A sum of squares for the XXZ model on an infinite chain of period two

Each site has a spin ½ with Pauli matrices X, Y, Z, and a string is a product of these. H is the sum of h over all shifts of the site numbers by multiples of 2. Enclose the ground-state energy per cell, e₀, for
  (a) h = 2X₁X₂ + 2Y₁Y₂ + 2X₂X₃ + 2Y₂Y₃ − Z₁Z₂ − Z₂Z₃
  (b) h = −X₁X₂ − Y₁Y₂ − 4X₂X₃ − 4Y₂Y₃ + 2Z₁Z₂ + Z₂Z₃
  (c) h = −3X₁X₂ − 3Y₁Y₂ − 2X₂X₃ − 2Y₂Y₃ − Z₁Z₂ − Z₂Z₃

Bounds are rounded outwards (lower ones down, upper ones up). Unless stated otherwise, percentages come from the rounded numbers as printed.

(a) Giving each term its own lowest eigenvalue, e₀ ≥ −10. The aim is to write the energy as a constant plus squares A†A, whose means cannot be negative. H is unchanged by shifts. Average the ground state over them, and write ≃ between operators that then have equal means. In A†A, two strings with real coefficients leave a cross term only if they commute, and a relative factor i reverses that. Take
  A₁ = 1 + 2X₁X₂ + 6Y₁Y₂ − 5Z₁Z₂ − iY₁Z₂X₃ − 2iY₁X₂Z₃ − iX₁Y₂Z₃ + 5Y₁Y₃
    A₁†A₁ = 97 + 64X₁X₂ + 32Y₁Y₂ − 30Z₁Z₂ + 10Y₁Y₃ − 4Z₁Z₃ − 30Z₂Z₃ + 32X₂X₃ + 64Y₂Y₃ + 10X₁X₃
  A₂ = 7 + 4X₂X₃ + 4Y₃Y₄ + iX₃Y₄Z₅ − X₁X₃ − Y₃Y₅
    A₂†A₂ = 84 + 56X₂X₃ + 56Y₃Y₄ − 14X₁X₃ − 14Y₃Y₅ − 8X₁X₂ + 8Z₃Z₅ − 8Y₄Y₅ ≃ 84 + 56X₂X₃ + 56Y₁Y₂ − 14X₁X₃ − 14Y₁Y₃ − 8X₁X₂ + 8Z₁Z₃ − 8Y₂Y₃
Let W = 2A₁†A₁ + A₂†A₂, and compare it with the energy term by term:
operator | coefficient in W | in 60h
X₁X₂ | 2·64 − 8 = 120 | 120
Y₁Y₂ | 2·32 + 56 = 120 | 120
X₂X₃ | 2·32 + 56 = 120 | 120
Y₂Y₃ | 2·64 − 8 = 120 | 120
Z₁Z₂ | 2·(−30) = −60 | −60
Z₂Z₃ | 2·(−30) = −60 | −60
Y₁Y₃ | 2·10 − 14 = 6 | 0
Z₁Z₃ | 2·(−4) + 8 = 0 | 0
X₁X₃ | 2·10 − 14 = 6 | 0
1 | 2·97 + 84 = 278 | 0
So 60h ≃ W − 278 − 6Y₁Y₃ − 6X₁X₃. As ⟨W⟩ ≥ 0 and no string's mean exceeds 1 in size, e₀ ≥ (−278 − 6 − 6)/60 = −29/6 ≥ −4.8334.

For an upper bound, take the state (unnormalized, with Z = 1 on ↑), repeated every two sites:
  3|↑↑⟩ − 4|↑↓⟩ + 4|↓↑⟩ − 3|↓↓⟩ on sites 2 and 3, with ⟨X₂⟩ = 24/25, ⟨Y₂⟩ = ⟨Z₂⟩ = ⟨Y₃⟩ = ⟨Z₃⟩ = 0, ⟨X₃⟩ = −24/25, ⟨X₂X₃⟩ = −1, ⟨Y₂Y₃⟩ = ⟨Z₂Z₃⟩ = −7/25
A term's mean is the product of its parts' means in the blocks. This gives ⟨h⟩ = 2·(−24/25)·(24/25) + 2·(−1) + 2·(−7/25) + 7/25 = −4.1232.

Hence −4.8334 ≤ e₀ ≤ −4.1232, a gap of 17% of the trial energy's depth below the spectrum's mean (at 0). A ring of 12 sites gives −4.430 (uncertified). Of the unrounded lower bound's slack in that ring, in shares rounded to add up, the squares in turn hold 39%, 36%, and the leftover terms 25%.

(b) Term by term, e₀ ≥ −13. Average as before. Take
  A₁ = 5 − X₃X₄ − 4Y₄Y₅ + 2Z₃Z₄ + Z₄Z₅ − iX₂Y₃Z₄
    A₁†A₁ = 48 − 10X₃X₄ − 40Y₄Y₅ + 20Z₃Z₄ + 10Z₄Z₅ + 4Y₃Y₄ + 8X₄X₅ − 8X₂Y₃X₄Y₅ + 4Z₃Z₅ − 4X₂X₃ ≃ 48 − 10X₁X₂ − 40Y₂Y₃ + 20Z₁Z₂ + 10Z₂Z₃ + 4Y₁Y₂ + 4X₂X₃ − 8X₂Y₃X₄Y₅ + 4Z₁Z₃
  A₂ = 10 − 9X₂X₃ − 3Y₃Y₄ − 2iZ₃X₄Y₅ − Z₁Z₃
    A₂†A₂ = 195 − 180X₂X₃ − 60Y₃Y₄ − 20Z₁Z₃ + 36X₂Y₃X₄Y₅ ≃ 195 − 180X₂X₃ − 60Y₁Y₂ − 20Z₁Z₃ + 36X₂Y₃X₄Y₅
Let W = 9A₁†A₁ + 2A₂†A₂:
operator | in W | in 90h
X₁X₂ | 9·(−10) = −90 | −90
Y₁Y₂ | 9·4 + 2·(−60) = −84 | −90
X₂X₃ | 9·4 + 2·(−180) = −324 | −360
Y₂Y₃ | 9·(−40) = −360 | −360
Z₁Z₂ | 9·20 = 180 | 180
Z₂Z₃ | 9·10 = 90 | 90
X₂Y₃X₄Y₅ | 9·(−8) + 2·36 = 0 | 0
Z₁Z₃ | 9·4 + 2·(−20) = −4 | 0
1 | 9·48 + 2·195 = 822 | 0
So 90h ≃ W − 822 − 6Y₁Y₂ − 36X₂X₃ + 4Z₁Z₃. Thus e₀ ≥ (−822 − 6 − 36 − 4)/90 = −434/45 ≥ −9.6445.

For an upper bound, take the uniform mixture with X₂X₃ = Y₂Y₃ = 1, repeated every two sites. Only products of the fixed strings have nonzero means, so ⟨X₁X₂⟩ = ⟨Y₁Y₂⟩ = ⟨Z₁Z₂⟩ = 0, ⟨Z₂Z₃⟩ = −1. This gives ⟨h⟩ = −4 − 4 − 1 = −9.

Hence −9.6445 ≤ e₀ ≤ −9, a gap of 7.2% of the trial energy's depth below the spectrum's mean (at 0). A ring of 12 sites gives −9.252. The squares hold 33%, 36%, and the leftover terms 31%.

(c) Term by term, e₀ ≥ −12. Average as before. Take
  A₁ = 9 − 3Y₂Y₃ + 6Z₃Z₄ − 4X₁X₃ − 2Y₁Y₃ − 2X₃X₅
    A₁² = 150 − 54Y₂Y₃ + 108Z₃Z₄ − 72X₁X₃ − 36Y₁Y₃ − 36X₃X₅ + 12Y₁Y₂ − 16Z₁Z₃ + 16X₁X₅ ≃ 150 − 54Y₂Y₃ + 108Z₁Z₂ − 108X₁X₃ − 36Y₁Y₃ + 12Y₁Y₂ − 16Z₁Z₃ + 16X₁X₅
  A₂ = 1 − 2X₂X₃ − 3Y₂Y₃ − 6Z₂Z₃ − 3iY₁X₂Z₃ + 4iX₁Y₂Z₃ − iX₁Z₂Y₃ + 3Z₁Z₃
    A₂†A₂ = 85 − 48X₂X₃ − 30Y₂Y₃ − 24Z₂Z₃ + 6Z₁Z₃ + 12Y₁Y₃ + 36X₁X₃ − 72X₁X₂ − 60Y₁Y₂ − 60Z₁Z₂
  A₃ = 3Z₁Y₂X₃ + 4iX₁X₃ − iX₃X₅
    A₃†A₃ = 26 − 24Y₁Y₂ − 8X₁X₅
Let W = A₁² + 3A₂†A₂ + 2A₃†A₃:
operator | in W | in 72h
X₁X₂ | 3·(−72) = −216 | −216
Y₁Y₂ | 12 + 3·(−60) + 2·(−24) = −216 | −216
X₂X₃ | 3·(−48) = −144 | −144
Y₂Y₃ | −54 + 3·(−30) = −144 | −144
Z₁Z₂ | 108 + 3·(−60) = −72 | −72
Z₂Z₃ | 3·(−24) = −72 | −72
X₁X₃ | −108 + 3·36 = 0 | 0
Y₁Y₃ | −36 + 3·12 = 0 | 0
Z₁Z₃ | −16 + 3·6 = 2 | 0
X₁X₅ | 16 + 2·(−8) = 0 | 0
1 | 150 + 3·85 + 2·26 = 457 | 0
So 72h ≃ W − 457 − 2Z₁Z₃. Thus e₀ ≥ (−457 − 2)/72 = −51/8 = −6.375.

For an upper bound, take the state, repeated every two sites:
  3|↑↑⟩ − 5|↑↓⟩ − 5|↓↑⟩ + 3|↓↓⟩ on sites 1 and 2, with ⟨X₁⟩ = ⟨X₂⟩ = −15/17, ⟨Y₁⟩ = ⟨Z₁⟩ = ⟨Y₂⟩ = ⟨Z₂⟩ = 0, ⟨X₁X₂⟩ = 1, ⟨Y₁Y₂⟩ = 8/17, ⟨Z₁Z₂⟩ = −8/17
This gives ⟨h⟩ = −3 − 3·(8/17) − 2·(−15/17)·(−15/17) + 8/17 = −1589/289 ≤ −5.4982.

Hence −6.375 ≤ e₀ ≤ −5.4982, a gap of 16% of the trial energy's depth below the spectrum's mean (at 0). A ring of 12 sites gives −5.885. The squares hold 41%, 29%, 24%, and the leftover terms 6%.